Gap of a frustration-free condensate with 3 modes

N bosons with annihilators a, b, c have the Hamiltonian H/N, where H = B₁†B₁ + B₂†B₂ + B₃†B₃ + B₄†B₄ + B₅†B₅ + 2B₆†B₆ and
B₁ = a² − 2ab
B₂ = a² − c²
B₃ = 2ab − ac
B₄ = ac − c²
B₅ = 4b² − c²
B₆ = 2bc − c²
Bound the least nonzero level Δ as N → ∞.

All bounds are rounded outwards (lower ones down, upper ones up). The percentage width comes from the printed bounds.

H is a sum of positive terms hᵢⱼ, one for each pair of particles. On monomials in the creation operators it acts by differentiation, and is an integer matrix. Two particles: H = [[4,−2,0,0,0,−2], [−4,8,−2,0,0,0], [0,−2,2,0,0,−2], [0,0,0,32,0,−8], [0,0,0,0,8,−8], [−2,0,−1,−8,−4,10]] on a²,ab,ac,b²,bc,c². So a pair term has norm at most 34.741.

Upper bounds. A condensate φ on which every B vanishes has zero energy. Move one boson to an eigenvector of the weighted sum of ∇B∇Bᵀ/|φ|². That state is an eigenstate of H/N up to an error of order 1/√N, so each nonzero eigenvalue x is at least Δ. For example, by amplitudes a:b:c,
2:1:2 has [[24,−8,−20], [−8,128,−56], [−20,−56,48]]/9, x(9x² − 200x + 752) = 0, so Δ ≤ (100 − 4√202)/9 ≤ 4.7944.

Lower bounds. H² sums products of pair terms that coincide (≥ 0), share one particle (T) or are disjoint (R ≥ 0). If T + tR ≥ κH for n particles and some fixed t, averaging over the n-subsets of N particles gives T + tR(n − 3)/(N − 3) ≥ κH(N − 2)/(n − 2). For large N the left side is at most H², so Δ ≥ κ/(n − 2). For n = 3, κ is the least generalized eigenvalue away from the zero mode. On the class of connected states on which H acts:
a³,a²b,a²c,ab²,abc,ac²,b³,b²c,bc²,c³: H = [[12,−4,0,0,0,−2,0,0,0,0], [−12,20,−4,−4,0,0,0,0,−2,0], [0,−4,8,0,−2,−2,0,0,0,−6], [0,−4,0,48,−2,−8,0,0,0,0], [0,0,−4,−4,18,−12,0,0,−2,0], [−6,0,−2,−8,−6,14,0,0,0,−6], [0,0,0,0,0,0,96,0,−8,0], [0,0,0,0,0,0,0,48,−8,−24], [0,−2,0,0,−1,0,−24,−8,26,−24], [0,0,−2,0,0,−2,0,−8,−8,30]], T = [[120,−80,8,16,4,−24,0,0,8,12], [−240,304,−72,−224,12,52,0,0,−64,72], [24,−72,56,24,−24,4,0,32,44,−132], [48,−224,24,1152,−96,−136,0,0,0,48], [24,24,−48,−192,232,−160,0,0,−64,108], [−72,52,4,−136,−80,138,0,32,44,−180], [0,0,0,0,0,0,6144,0,−640,192], [0,0,32,0,0,32,0,1280,−320,−672], [24,−64,44,0,−32,44,−1920,−320,736,−720], [12,24,−44,16,18,−60,192,−224,−240,702]], κ = 2.5597
So Δ ≥ 2.55.

Lower bounds on Δ as n grows. Knabe's version uses only the n-particle gap ε and the pair term's norm, and the other columns are κ/(n − 2):
n | largest matrix | gap ε of H ≥ | Knabe (ε − 34.741)/(n − 2) | t = 0 | t = 1 | t = 100 | seconds
3 | 10 | 7.902 | none | 2.55 | 2.55 | 2.55 | 0.02
4 | 15 | 13.47 | none | 3.23 | 3.57 | 4.737 | 0.02
5 | 21 | 18.39 | none | 3.56 | 3.96 | 4.767 | 0.03
7 | 36 | 28.05 | none | 3.90 | 4.29 | 4.781 | 0.03
10 | 66 | 42.47 | 0.966 | 4.10 | 4.48 | 4.7869 | 0.04
15 | 136 | 66.47 | 2.44 | 4.22 | 4.60 | 4.7900 | 0.1
25 | 351 | 114.4 | 3.46 | 4.30 | 4.68 | 4.7919 | 0.7

So 4.7919 ≤ Δ ≤ 4.7944, a width of 0.052% of the upper bound. A worst state (uncertified) at n = 25, t = 100 has mean composition 45:11:44%, against 44:11:44% (100% in all before rounding) for the best condensate above.